22 particles with the Gaussian core exp(−4r²) in a periodic 2D cell

22 identical classical particles lie in a periodic cell of area 22, which is a 1 : √3 rectangle. They and their images interact by v(r) = exp(−4r²). Enclose e₀, the least value of the energy per particle e.

Bounds, including those on the frustration, are rounded outwards (lower ones down, upper ones up). Gaps come from the printed bounds.

The edges are 3.564, 6.173, and the wave exp(2πik·x) with indices (n₁ n₂) has k² = q/38.105, where q = 3n₁² + n₂². Take Ewald's split v = s + w with s = v and w = 0, as this Gaussian is narrow, and let a hat denote the Fourier transform. Then e = b + ½ Σ s(r) + ½ Σ m ŵ(k). The first sum is over a particle's partners and images, averaged over particles, and the second over k ≠ 0, with m = |Σ exp(2πik·x)|²/484. The constant is b = [ŵ(0) − w(0)]/2 = 0. Both sums are nonnegative, so e₀ ≥ 0.

A Bravais lattice fits if its reciprocal basis has integer indices with determinant ±22. The best found are:
basis | q | first three r (partners) | ½ Σ s | e, at most
(1 6) (3 −4) | 39, 43 | 1.012 (2), 1.062 (2), 1.168 (2) | 0.0319 | 0.0319
(2 5) (2 −6) | 37, 48 | 0.985 (2), 1.122 (2), 1.134 (2) | 0.0329 | 0.0329
(3 2) (2 −6) | 31, 48 | 0.902 (2), 1.122 (2), 1.326 (2) | 0.0461 | 0.0461
(2 4) (4 −3) | 28, 57 | 0.857 (2), 1.223 (2), 1.265 (2) | 0.057104 | 0.0572
None of 304 numerical descents beats the first.

Following Delsarte and Yudin, move a function g(x) = Σ g_k cos(2πk·x)/22 from the first sum to the second. Both stay nonnegative if g lies below s summed over images and g_k ≥ −ŵ(k), and the bound rises by [g₀ − g(0)]/2. Linear programs find g, and Taylor bounds on boxes prove the inequality. Gaps are relative to the 0.0319 between b and the upper bound. The relaxed (dual) optimum can give an unused wave an impossible m ≤ −0.002, and the first with k² < 5.5 is named.
q up to | waves | lower bound | gap | violated | seconds
12 | 22 | 0.0056 | 82% | m(2 1) = −0.54 | 0.2
25 | 42 | 0.0249 | 22% | m(3 0) = −0.15 | 0.3
39 | 74 | 0.0295 | 7.5% | m(4 3) = −0.16 | 0.5
84 | 160 | 0.0304 | 4.7% | m(3 8) = −0.037 | 0.96
127 | 234 | 0.0307 | 3.8% | m(6 5) = −0.040 | 1.3
192 | 342 | 0.0308 | 3.4% | m(5 11) = −0.040 | 0.6
So 0.0308 ≤ e₀ ≤ 0.0319.

Some waves of the best certificate, with m averaged over those related by symmetry (uncertified; 0 means zero within the solvers' tolerance):
indices | number | q | k | g_k | m, relaxed | m, trial
(0 1) | 2 | 1 | 0.162 | 0.243 | 0 | 0
(1 0) | 2 | 3 | 0.281 | 0.202 | 0 | 0
(0 2) | 2 | 4 | 0.324 | 0.184 | 0 | 0
(3 0) | 2 | 27 | 0.842 | 0.00546 | 0 | 0
(1 5) | 4 | 28 | 0.857 | 0.00750 | 0 | 0
(2 4) | 4 | 28 | 0.857 | 0.00674 | 0 | 0
(3 1) | 4 | 28 | 0.857 | 0.00448 | 0 | 0
(3 2) | 4 | 31 | 0.902 | 0.0019 | 0 | 0
(0 6) | 2 | 36 | 0.972 | 0.0018 | 0 | 0
(3 3) | 4 | 36 | 0.972 | 0 | 0.075 | 0
(2 5) | 4 | 37 | 0.985 | 0 | 0.11 | 0
(1 6) | 4 | 39 | 1.012 | 0 | 0.16 | 0.50
(3 4) | 4 | 43 | 1.062 | 0 | 0.36 | 0.50
(2 6) | 4 | 48 | 1.122 | 0 | 0.28 | 0
(4 0) | 2 | 48 | 1.122 | 0 | 0.29 | 0
(0 7) | 2 | 49 | 1.134 | 0 | 0.31 | 0
(4 1) | 4 | 49 | 1.134 | 0 | 0.17 | 0
(1 7) | 4 | 52 | 1.168 | 0.00012 | 0 | 0
(3 5) | 4 | 52 | 1.168 | 0.00073 | 0 | 0
(4 2) | 4 | 52 | 1.168 | 0 | 0.072 | 0.50
(2 10) | 4 | 112 | 1.714 | 0.00010 | 0 | 0.50
Over all waves, and from unrounded values, the trial's ½ Σ (ŵ + g_k) m is 13% of the gap, with 9% from (2 10), and its pairs' s − g is the rest.

The infinite triangular crystal has e = 0.029597. This cell provably frustrates it, by between 0.0012 and 0.0024 per particle.